From DQG towards DQG+T1+T2, one inequality at a time: guanidine (CH₅N₃) with C–N1 at 2.8 Å, (6e, 6o)

The model geometry is C1, with these bond lengths in Å: C–N1 1.38; C–N2 1.39; C–N3 1.27; N1–H1 1.01; N1–H2 1.01; N2–H3 1.01; N2–H4 1.01; N3–H5 1.01. Angles: N2–C–N1 114°, N3–C–N1 119°, H1–N1–C 116°, H2–N1–C 112°, H3–N2–C 117°, H4–N2–C 116°, H5–N3–C 114°. Dihedrals: N2–C–N1–H1 32°, N3–C–N1–H1 −148°, H2–N1–C–N2 166°, H3–N2–C–N1 22°, H4–N2–C–N1 161°, H5–N3–C–N1 −175°. From there C–N1 is set to 2.8 Å, the pieces moving rigidly. H is the Coulomb Hamiltonian of 6 electrons in the 6 natural orbitals of a singlet CASSCF/6-31G solution, with 13 inner orbitals kept full. This finite model is defined by its integrals in double precision, and its lower bounds say nothing about the continuum.

Orbitals (main atomic weights):
1: σ(N2–H3); N2 2p 51%, H3 1s 36%
2: π(C–N3); N3 2p 61%, C 2p 35%
3: σ(C–N1); N1 2p 51%, C 2p 31%
4: σ*(C–N1); N1 2p 48%, C 2p 31%
5: π*(C–N3); C 2p 55%, N3 2p 38%
6: σ*(N2–H3); H3 1s 58%, N2 2p 26%

The determinant Φ with occupations |222000⟩ lies at −203.7397 hartree. E is H's lowest singlet eigenvalue, in millihartree (mEh) from there, and −E will be called the correlation energy. Starting from the DQG lower bound, how much does each short violated inequality of type T1 or T2 buy?

Energy bounds are rounded outwards (lower ones down, upper ones up). The gaps and percentages that follow come from the printed numbers.

⟨H⟩ is linear in the one- and two-electron density matrices (the moments), so its minimum under conditions that every state obeys is a lower bound, here certified in interval arithmetic. The minimizing moments are called the optimum. With annihilators a, occupations n = a†a and their total N, ⟨B†B⟩ ≥ 0 for any linear combination B of monomials aa (D), a†a† (Q) or a†a (G). For aaa (T1) or a†aa (T2), the three-electron terms cancel in ⟨B†B + BB†⟩ ≥ 0. The moments are spin-invariant, and obey the sum rules ⟨X(N − 6)⟩ = ⟨XS_z⟩ = 0 for X = 1 or a†a.

Full CI (175 singlet functions) gives a state Ψ with the leading weights |222000⟩ 0.633, |220200⟩ 0.311, |202020⟩ 0.026, |200220⟩ 0.013, |211110⟩ 0.0093, |022002⟩ 0.0054 and occupations 1.983, 1.913, 1.338, 0.662, 0.087, 0.017. Ψ proves E ≤ −199.6294 and is numerically exact, so a lower bound's gap to that is its own slack. DQG gives E ≥ −202.45, a gap of 1.4% of the correlation energy, and DQG+T1+T2 gives E ≥ −199.6487 (0.0097%, in 1.2 s). Each step below finds a few monomials that expose a violation in the last optimum, imposes the condition on all their combinations (a small block of its matrix), and minimizes again. Progress is given as a share of the way from DQG to DQG+T1+T2. Moments are uncertified, and those of the DQG optimum include the occupations 1.982, 1.906, 1.345, 0.656, 0.093, 0.018.

Step 1. The optimum violates T1 on orbitals 2 [π(C–N3)], 3 [σ(C–N1)], 4 [σ*(C–N1)] and 5 [π*(C–N3)]. Take B₁ = a₅↓a₅↑a₃↑ and B₂ = a₅↑a₄↓a₂↑ (braces are anticommutators).
rounded mean of | Ψ | DQG
{B₁†, B₁} = n₃↑n₅↑n₅↓ + (1−n₃↑)(1−n₅↑)(1−n₅↓) = 1 − n₃↑ − n₅↑ − n₅↓ + n₃↑n₅↑ + n₃↑n₅↓ + n₅↑n₅↓ | 0.339 | 0.332
{B₂†, B₂} = n₂↑n₄↓n₅↑ + (1−n₂↑)(1−n₄↓)(1−n₅↑) | 0.006 | 0.001
{B₁†, B₂} = −[n₅↑ + (1−n₅↑)]a†₃↑a†₅↓a₄↓a₂↑ = −a†₃↑a†₅↓a₄↓a₂↑ | −0.040 | −0.049
In the last column the cross term's size exceeds the Cauchy–Schwarz limit √(0.332×0.001) = 0.018. For B = B₁ + 5B₂, ⟨B†B + BB†⟩ = 0.332 + 25×0.001 − 10×0.049 = −0.133, against 0.089 in Ψ. Then E ≥ −202.31, up by 0.14, and 5.0% of the way.

Step 2. The optimum violates T1 on orbitals 2 [π(C–N3)], 3 [σ(C–N1)], 4 [σ*(C–N1)] and 5 [π*(C–N3)]. Take B₁ = a₄↑a₂↓a₂↑ and B₂ = a₅↑a₃↓a₂↑.
rounded mean of | Ψ | after step 1
{B₁†, B₁} = n₂↑n₂↓n₄↑ + (1−n₂↑)(1−n₂↓)(1−n₄↑) = 1 − n₂↑ − n₂↓ − n₄↑ + n₂↑n₂↓ + n₂↑n₄↑ + n₂↓n₄↑ | 0.339 | 0.334
{B₂†, B₂} = n₂↑n₃↓n₅↑ + (1−n₂↑)(1−n₃↓)(1−n₅↑) | 0.006 | 0.000
{B₁†, B₂} = [n₂↑ + (1−n₂↑)]a†₂↓a†₄↑a₅↑a₃↓ = a†₂↓a†₄↑a₅↑a₃↓ | 0.040 | 0.049
In the last column B₂ has a mean square of about zero, which by Cauchy–Schwarz leaves no room for such a cross term. For B = B₁ − 5B₂, ⟨B†B + BB†⟩ = 0.334 + 25×0.000 − 10×0.049 = −0.156, against 0.089 in Ψ. Then E ≥ −201.87, up by 0.44, and 21% of the way.

Step 3. The optimum violates T2 on orbitals 3 [σ(C–N1)], 4 [σ*(C–N1)] and 5 [π*(C–N3)]. Take B₁ = a†₅↓a₅↑a₃↑ and B₂ = a†₅↓a₅↑a₄↑.
rounded mean of | Ψ | after step 2
{B₁†, B₁} = n₃↑n₅↑(1−n₅↓) + (1−n₃↑)(1−n₅↑)n₅↓ = n₅↓ + n₃↑n₅↑ − n₃↑n₅↓ − n₅↑n₅↓ | 0.0024 | 0.0032
{B₂†, B₂} = n₄↑n₅↑(1−n₅↓) + (1−n₄↑)(1−n₅↑)n₅↓ | 0.0010 | −0.0007
{B₁†, B₂} = [n₅↑(1−n₅↓) − (1−n₅↑)n₅↓]a†₃↑a₄↑ = (n₅↑ − n₅↓)a†₃↑a₄↑ | 0.0000 | −0.0047
The last column's −0.0007 for B₂ is already impossible, and the cross term makes it worse. For B = B₁ + B₂, ⟨B†B + BB†⟩ = 0.0032 − 0.0007 − 2×0.0047 = −0.0069, against 0.0034 in Ψ. Then E ≥ −201.76, up by 0.11, and 25% of the way.

Step 4. The optimum violates T1 on orbitals 2 [π(C–N3)], 3 [σ(C–N1)], 4 [σ*(C–N1)] and 5 [π*(C–N3)]. Take B₁ = a₅↓a₅↑a₃↑ and B₂ = a₅↓a₄↑a₂↑.
rounded mean of | Ψ | after step 3
{B₁†, B₁} = n₃↑n₅↑n₅↓ + (1−n₃↑)(1−n₅↑)(1−n₅↓) = 1 − n₃↑ − n₅↑ − n₅↓ + n₃↑n₅↑ + n₃↑n₅↓ + n₅↑n₅↓ | 0.3392 | 0.3413
{B₂†, B₂} = n₂↑n₄↑n₅↓ + (1−n₂↑)(1−n₄↑)(1−n₅↓) | 0.0024 | 0.0006
{B₁†, B₂} = [n₅↓ + (1−n₅↓)]a†₃↑a†₅↑a₄↑a₂↑ = a†₃↑a†₅↑a₄↑a₂↑ | 0.0243 | 0.0350
In the last column the cross term's size exceeds the Cauchy–Schwarz limit √(0.3413×0.0006) = 0.0143. For B = B₁ − 7B₂, ⟨B†B + BB†⟩ = 0.3413 + 49×0.0006 − 14×0.0350 = −0.1193, against 0.1166 in Ψ. Then E ≥ −201.69, up by 0.07, and 27% of the way.

Step 5. The optimum violates T1 on orbitals 1 [σ(N2–H3)], 3 [σ(C–N1)], 4 [σ*(C–N1)] and 6 [σ*(N2–H3)]. Take B₁ = a₆↓a₃↑a₁↑ and B₂ = a₆↑a₄↓a₁↑.
rounded mean of | Ψ | after step 4
{B₁†, B₁} = n₁↑n₃↑n₆↓ + (1−n₁↑)(1−n₃↑)(1−n₆↓) = 1 − n₁↑ − n₃↑ − n₆↓ + n₁↑n₃↑ + n₁↑n₆↓ + n₃↑n₆↓ | 0.0001 | 0.0006
{B₂†, B₂} = n₁↑n₄↓n₆↑ + (1−n₁↑)(1−n₄↓)(1−n₆↑) | 0.0000 | −0.0005
{B₁†, B₂} = [n₁↑ + (1−n₁↑)]a†₃↑a†₆↓a₆↑a₄↓ = a†₃↑a†₆↓a₆↑a₄↓ | 0.0000 | 0.0018
The last column's −0.0005 for B₂ is already impossible, and the cross term makes it worse. For B = B₁ − B₂, ⟨B†B + BB†⟩ = 0.0006 − 0.0005 − 2×0.0018 = −0.0035, against 0.0001 in Ψ. Then E ≥ −201.65, up by 0.04, and 29% of the way.

Step 6. The optimum violates T2 on orbitals 1 [σ(N2–H3)], 3 [σ(C–N1)], 4 [σ*(C–N1)] and 6 [σ*(N2–H3)]. Take B₁ = a†₄↓a₆↑a₁↓ and B₂ = a†₃↑a₆↑a₁↑.
rounded mean of | Ψ | after step 5
{B₁†, B₁} = n₁↓(1−n₄↓)n₆↑ + (1−n₁↓)n₄↓(1−n₆↑) = n₄↓ − n₁↓n₄↓ + n₁↓n₆↑ − n₄↓n₆↑ | 0.0001 | 0.0000
{B₂†, B₂} = n₁↑(1−n₃↑)n₆↑ + (1−n₁↑)n₃↑(1−n₆↑) | 0.0001 | −0.0002
{B₁†, B₂} = −[n₆↑ + (1−n₆↑)]a†₁↓a†₃↑a₄↓a₁↑ = −a†₁↓a†₃↑a₄↓a₁↑ | 0.0000 | −0.0018
The last column's −0.0002 for B₂ is already impossible, and the cross term makes it worse. For B = B₁ + B₂, ⟨B†B + BB†⟩ = 0.0000 − 0.0002 − 2×0.0018 = −0.0038, against 0.0002 in Ψ. Then E ≥ −201.59, up by 0.06, and 31% of the way.

Step 7. The optimum violates T1 on orbitals 2 [π(C–N3)], 3 [σ(C–N1)], 4 [σ*(C–N1)] and 5 [π*(C–N3)]. Take B₁ = a₃↑a₂↓a₂↑, B₂ = a₅↓a₅↑a₃↑ and B₃ = a₅↑a₄↓a₂↑.
rounded mean of | Ψ | after step 6
{B₁†, B₁} = n₂↑n₂↓n₃↑ + (1−n₂↑)(1−n₂↓)(1−n₃↑) = 1 − n₂↑ − n₂↓ − n₃↑ + n₂↑n₂↓ + n₂↑n₃↑ + n₂↓n₃↑ | 0.6512 | 0.6437
{B₂†, B₂} = n₃↑n₅↑n₅↓ + (1−n₃↑)(1−n₅↑)(1−n₅↓) | 0.3392 | 0.3453
{B₃†, B₃} = n₂↑n₄↓n₅↑ + (1−n₂↑)(1−n₄↓)(1−n₅↑) | 0.0063 | 0.0071
{B₁†, B₂} = [n₃↑ + (1−n₃↑)]a†₂↑a†₂↓a₅↓a₅↑ = a†₂↑a†₂↓a₅↓a₅↑ | −0.1912 | −0.1932
{B₁†, B₃} = [n₂↑ + (1−n₂↑)]a†₂↓a†₃↑a₅↑a₄↓ = a†₂↓a†₃↑a₅↑a₄↓ | 0.0506 | 0.0634
{B₂†, B₃} = −[n₅↑ + (1−n₅↑)]a†₃↑a†₅↓a₄↓a₂↑ = −a†₃↑a†₅↓a₄↓a₂↑ | −0.0400 | −0.0496
For B = B₁ − B₂ − 10B₃, the last column gives ⟨B†B + BB†⟩ = 0.6437 + 0.3453 + 100×0.0071 + 2×0.1932 − 20×0.0634 − 20×0.0496 = −0.1746, against 0.1908 in Ψ. Then E ≥ −201.34, up by 0.25, and 40% of the way.

Step 8. The optimum violates T1 on orbitals 1 [σ(N2–H3)], 2 [π(C–N3)], 3 [σ(C–N1)], 4 [σ*(C–N1)] and 5 [π*(C–N3)]. Take B₁ = a₅↑a₂↑a₁↑ and B₂ = a₄↑a₃↑a₂↑.
rounded mean of | Ψ | after step 7
{B₁†, B₁} = n₁↑n₂↑n₅↑ + (1−n₁↑)(1−n₂↑)(1−n₅↑) = 1 − n₁↑ − n₂↑ − n₅↑ + n₁↑n₂↑ + n₁↑n₅↑ + n₂↑n₅↑ | 0.0031 | 0.0030
{B₂†, B₂} = n₂↑n₃↑n₄↑ + (1−n₂↑)(1−n₃↑)(1−n₄↑) | 0.0000 | 0.0002
{B₁†, B₂} = −[n₂↑ + (1−n₂↑)]a†₁↑a†₅↑a₄↑a₃↑ = −a†₁↑a†₅↑a₄↑a₃↑ | 0.0000 | 0.0028
In the last column the cross term's size exceeds the Cauchy–Schwarz limit √(0.0030×0.0002) = 0.0008. For B = B₁ − B₂, ⟨B†B + BB†⟩ = 0.0030 + 0.0002 − 2×0.0028 = −0.0024, against 0.0031 in Ψ. Then E ≥ −201.33, up by 0.01, and 40% of the way.

Some later steps, taken in the same way:
step | type | the block's lowest eigenvalue | E ≥ | of the way | gap over −E
10 | T2 | −0.0013 | −201.31 | 41% | 0.84%
15 | T1 | −0.00094 | −201.12 | 47% | 0.75%
20 | T1 | −0.00083 | −201.06 | 50% | 0.72%
30 | T1 | −0.00086 | −200.83 | 58% | 0.60%
40 | T2 | −0.00048 | −200.75 | 61% | 0.56%

At step 10, withdrawing the block of step 1, 2, 3, 4, 5, 6, 7 or 8 would cost under 0.01, 0.32, 0.16, 0.02, 0.07, 0.06, 0.25 or 0.01 mEh. After step 40, the whole matrices still have an eigenvalue of −0.0050 in T1 and −0.0091 in T2.